Classical Heisenberg spins on the NbO net, with J₁, J₃, J₄ and J₄′

The infinite NbO net consists of the integer points (x, y, z) with one or two odd coordinates, with metric R² = x² + y² + z². Each site has a classical unit vector S in three dimensions, and H = Σ J Sᵢ·Sⱼ, counting each pair once, with couplings labelled by symmetry class.

class | R² | example | pairs per site
1 | 1 | (1,0,0) to (1,1,0) | 2
3 | 3 | (1,1,0) to (0,0,1) | 4
4 | 4 | (0,1,0) to (2,1,0), a site at its midpoint | 2
4′ | 4 | (−1,0,0) to (1,0,0), no site at its midpoint | 1

Bound the ground-state energy per site, E₀, for (J₁, J₃, J₄, J₄′) = (5, 2, 2, −1), (−3, 1, −2, −2), (−8, −4, 2, −1) and (6, −1, 1, 2).

Decimal bounds are rounded outwards (lower ones down, upper ones up). Gaps come from the printed bounds.

The Luttinger–Tisza method relaxes |S| = 1 on every site to ⟨|S|²⟩ = 1 on average. The energy is then a quadratic form in Fourier modes, so E₀ ≥ min λ(k), where λ is the lowest eigenvalue of Λ = ½ Σ J e^(ik·r), summed over the separations r from one sublattice to another. Here k·r = ux + vy + wz, and the sublattices are those of (0,0,1), (0,1,0) and (1,0,0). The nonzero upper entries are
Λ₁₁ = 4J₃ cos u cos v cos w + J₄(cos 2u + cos 2v) + J₄′ cos 2w
Λ₁₂ = J₁ cos u
Λ₁₃ = J₁ cos v
Λ₂₂ = 4J₃ cos u cos v cos w + J₄(cos 2u + cos 2w) + J₄′ cos 2v
Λ₂₃ = J₁ cos w
Λ₃₃ = 4J₃ cos u cos v cos w + J₄(cos 2v + cos 2w) + J₄′ cos 2u

Symmetric points of the zone, with some exact eigenvalues, are:
k₁ = (0°, 0°, 0°): 4J₃ + 2J₄ + J₄′ − J₁ (×2), 2J₁ + 4J₃ + 2J₄ + J₄′
k₂ = (180°, 0°, 0°): 2J₄ + J₄′ − 2J₁ − 4J₃, J₁ − 4J₃ + 2J₄ + J₄′ (×2)
k₃ = (90°, 90°, 0°): −J₁ − J₄′, J₄′ − 2J₄, J₁ − J₄′
k₄ = (90°, 90°, 90°): −2J₄ − J₄′ (×3)

For (5, 2, 2, −1), in terms of each class's mean C = ⟨Sᵢ·Sⱼ⟩, the energy per site is E = 10C₁ + 8C₃ + 4C₄ − C₄′ ≥ −23. A squared sum of the spins a, b, c, … of a cluster is never negative, and averaging it over the cluster's symmetry images constrains these means. Brackets give the classes of its pairs. Elaborate squares can do better than simple ones, but are listed only where they match the best bound from λ.
On the straight row a (0,1,0), b (1,1,0), c (2,1,0) [ab, bc in class 1; ac in 4], ⟨|a + 2b + c|²⟩ = 6 + 8C₁ + 2C₄, so L₁ = 3 + 4C₁ + C₄ ≥ 0.
On the triangle a (0,1,0), b (2,1,0), c (1,0,1) [ac, bc in 3; ab in 4], ⟨|a + b + 2c|²⟩ = 6 + 8C₃ + 2C₄, so L₂ = 3 + 4C₃ + C₄ ≥ 0. So E + 15 = (5/2)L₁ + (3/2)L₂ + 2(1 + C₃) + (1 − C₄′) ≥ 0.
In floating point, λ = 6, −15, −5, −3 at the symmetric points. The least found is −15, at k₂.
Collinear spins at azimuth k·r + φ on the site at r (one φ for each sublattice), with k = (180°, 0°, 0°), φ = (0°, 0°, 180°), all at polar angle 90° (as whenever none is given), have C = (−1, −1, 1, 1) and E = −15. So E₀ = −15. Relative to the size of the upper bound, the gaps were 53% (bonds) and 0 (squares). The lower bound used only ⟨|S|²⟩ = 1, so it holds for every mode. The uniform mode has eigenvalue 21, so at magnetization M, E ≥ −15 + 36M², and a field h ≥ 72, which adds −hM, saturates the spins.

For (−3, 1, −2, −2), E = −6C₁ + 4C₃ − 4C₄ − 2C₄′ ≥ −16.
On the tetrahedron a (1,0,0), b (0,1,0), c (1,1,0), d (0,0,1) [ac, bc in 1; ab, ad, bd in a further class 2, with R² = 2; cd in 3], ⟨|3c + d − 2a − 2b|²⟩ = 18 − 24C₁ + 6C₃, so L₃ = 3 − 4C₁ + C₃ ≥ 0. So E + 13 = (3/2)L₃ + (5/2)(1 + C₃) + 4(1 − C₄) + 2(1 − C₄′) ≥ 0.
Here λ = −8, −13, −1, 6 at the symmetric points. The least found is −13, at k₂.
Coplanar spins with k = (180°, 0°, 0°), φ = (0°, 120°, 60°) have C = (1/2, −1, 1, 1) and E = −13. So E₀ = −13. The gaps were 23% (bonds) and 0 (squares).

For (−8, −4, 2, −1), E = −16C₁ − 16C₃ + 4C₄ − C₄′ ≥ −37.
On the sites of L₂, ⟨|2c − a − b|²⟩ = 6 − 8C₃ + 2C₄, so L₄ = 3 − 4C₃ + C₄ ≥ 0. So E + 29 = 4L₄ + 16(1 − C₁) + (1 − C₄′) ≥ 0.
Here λ = −29, 11, −7, −3 at the symmetric points. The least found is −29, at k₁.
Collinear spins with k = (0°, 0°, 0°), φ = (0°, 0°, 0°) have C = (1, 1, 1, 1) and E = −29. So E₀ = −29. The gaps were 28% (bonds) and 0 (squares).

For (6, −1, 1, 2), E = 12C₁ − 4C₃ + 2C₄ + 2C₄′ ≥ −20.
On (−1,0,0), (1,0,0), (0,1,1) [ac, bc in 3; ab in 4′], L₅ = ⟨|a + b − c|²⟩ = 3 − 4C₃ + 2C₄′ ≥ 0. So E + 13 = 2L₁ + L₅ + 4(1 + C₁) ≥ 0.
Here λ = −6, −4, −8, −4 at the symmetric points. The least found is −8, at k₃. A grid of N steps along each reciprocal period misses at most B(2π/N)²/8, where B sums bounds on Λ's second derivatives in those phases. With B = 21, the grids N = 8, 64, 8192 (refined only where needed, in interval arithmetic) each have the least λ = −8, and so prove E₀ ≥ −9.7, −8.026, −8.0001, in 2 s.
Coplanar spins with k = (122.4°, 57.6°, −57.6°), φ = (0°, 0°, 180°) have C = (−0.5358, −0.1538, −0.4258, −0.4258) and E ≤ −7.5176. Noncoplanar spins with periods (1,1,1), (−1,3,−1), (−1,−1,3), pointing along [1,0,−1] at (1,0,0); [0,1,−1] at (0,1,0); [1,1,0] at (0,0,1); [−1,−1,0] at (1,1,0); [0,−1,1] at (1,0,1); [−1,0,1] at (0,1,1); [0,1,1] at (2,1,0); [1,0,1] at (1,2,0); [−1,1,0] at (2,0,1); [1,−1,0] at (0,2,1); [−1,0,−1] at (1,0,2); [0,−1,−1] at (0,1,2), have C = (−1/2, 0, 0, −1) and E = −8. So −8.0001 ≤ E₀ ≤ −8. The gaps were 150% (bonds), 63% (squares) and 0.0013% (Luttinger–Tisza, all from the grid and rounding).